Certified correlations of the spin-½ Heisenberg chain of linked three-pointed stars

Each cell n ∈ ℤ has spins aₙ, bₙ, cₙ and dₙ of length ½ (ħ = 1), and

H = Σₙ [aₙ·bₙ + bₙ·cₙ + bₙ·dₙ + 0.25 dₙ·aₙ₊₁].

Bound the mean of O = aₙ·bₙ, averaged over n, in every ground state, and then other correlations.

Bounds, including those on probabilities, are rounded outwards (lower ones down, upper ones up). Widths and probabilities come from the printed bounds.

The spectrum of O runs from −0.75 to 0.25. A matrix-product state of bond dimension χ = 48 has energy at most U = −1.3319 per cell. A ground state of H is a trial state for H + tΣₙO, so if that operator's energy is at least L(t), then t⟨O⟩ ≥ L(t) − U.

For t = 0.5, that operator is the sum of the translates of

K = 1.25 a₁·b₁ + 0.25 a₂·b₂ + b₁·c₁ + b₁·d₁ + 0.25 d₁·a₂.

The sectors of K begin at −1.442 for total spin 0, −1.588 for 1, −1.247 for 2 and 0.9375 for 3. So ⟨O⟩ ≥ (−1.588 + 1.3319)/0.5 ≥ −0.513.

For t = −0.5, take

K = 0.5 a₁·b₁ + b₁·c₁ + b₁·d₁ + 0.25 d₁·a₂.

The sectors of K begin at −1.200 for total spin ½, −1.038 for 3/2 and 0.6875 for 5/2. So ⟨O⟩ ≤ (−1.200 + 1.3319)/(−0.5) ≤ −0.263.

Averaged over translations, any state's density matrix on the consecutive sites d₁, a₂, b₂, c₂, d₂, a₃, b₃, c₃, d₃, a₄, b₄ (written d₁…b₄) has equal marginals on its first and last seven spins. Minimizing the energy over all such matrices, at round values of t picked with hindsight from the optimization below, gives:

t | L(t) | ⟨O⟩
−0.5 | −1.186 | ≤ −0.291
−0.2 | −1.2650 | ≤ −0.334
−0.1 | −1.2989 | ≤ −0.330
0.1 | −1.3765 | ≥ −0.446
0.2 | −1.4196 | ≥ −0.439
0.5 | −1.564 | ≥ −0.465

With t optimized for each side (in places only coarsely), and shown rounded, the interval closes as follows. Each row rests on separate certificates, which are not printed. Widths are fractions of the operator's spectral range.

best cluster tried of each length, by L(0) | L(0) | best t found (lower, upper) | ⟨O⟩ | width | time
a₁…a₂ | −1.374 | 0.66, −0.463 | −0.582 to −0.265 | 32% | 0.3 s
a₁…b₂ | −1.354 | 0.43, −0.354 | −0.502 to −0.282 | 22% | 0.05 s
a₁…c₂ | −1.350 | 0.38, −0.32 | −0.491 to −0.287 | 20% | 0.05 s
a₁…d₂ | −1.350 | 0.38, −0.324 | −0.487 to −0.288 | 20% | 0.09 s
c₁…c₃ | −1.3414 | 0.27, −0.2396 | −0.461 to −0.312 | 15% | 0.2 s
c₁…d₃ | −1.3375 | 0.20, −0.183 | −0.443 to −0.327 | 12% | 0.6 s
d₁…b₄ | −1.3362 | 0.174, −0.159 | −0.438 to −0.336 | 10% | 3 s

Without any U, d₁…b₄ allows −0.75 to 0.25; with U = −0.812 (χ = 1), −0.749 to 0.233; with U = −1.308 (χ = 2), −0.512 to −0.250; with U = −1.321 (χ = 4), −0.481 to −0.288.

The same method bounds other means. The last two columns, from the density matrix that gives L(0) and from the trial state, are uncertified.

operator | spectral range | proved on d₁…b₄ | width | at L(0) | trial state
aₙ·bₙ | 1 | −0.438 to −0.336 | 10% | −0.388 | −0.386
bₙ·cₙ | 1 | −0.505 to −0.403 | 10% | −0.455 | −0.459
dₙ·aₙ₊₁ | 1 | −0.479 to −0.349 | 13% | −0.417 | −0.406
cₙ·dₙ | 1 | 0.221 to 0.25 | 2.9% | 0.240 | 0.240
cₙ·aₙ₊₁ | 1 | −0.346 to −0.214 | 13% | −0.281 | −0.267
dₙ·bₙ₊₁ | 1 | 0.159 to 0.211 | 5.2% | 0.188 | 0.176
aₙ·dₙ | 1 | 0.187 to 0.243 | 5.6% | 0.221 | 0.217
cₙ·bₙ₊₁ | 1 | 0.118 to 0.187 | 6.9% | 0.157 | 0.136
aₙ·aₙ₊₁ | 1 | −0.288 to −0.166 | 12% | −0.228 | −0.203

These averages over n have consequences. The spins aₙ and bₙ are entangled for at least some n, as −0.336 < −0.25, the limit for separable states, and form a singlet with mean probability 58.6 to 68.8%. The spins bₙ and cₙ are entangled for at least some n, as −0.403 < −0.25, and form a singlet with mean probability 65.3 to 75.5%. The spins dₙ and aₙ₊₁ are entangled for at least some n, as −0.349 < −0.25, and form a singlet with mean probability 59.9 to 72.9%.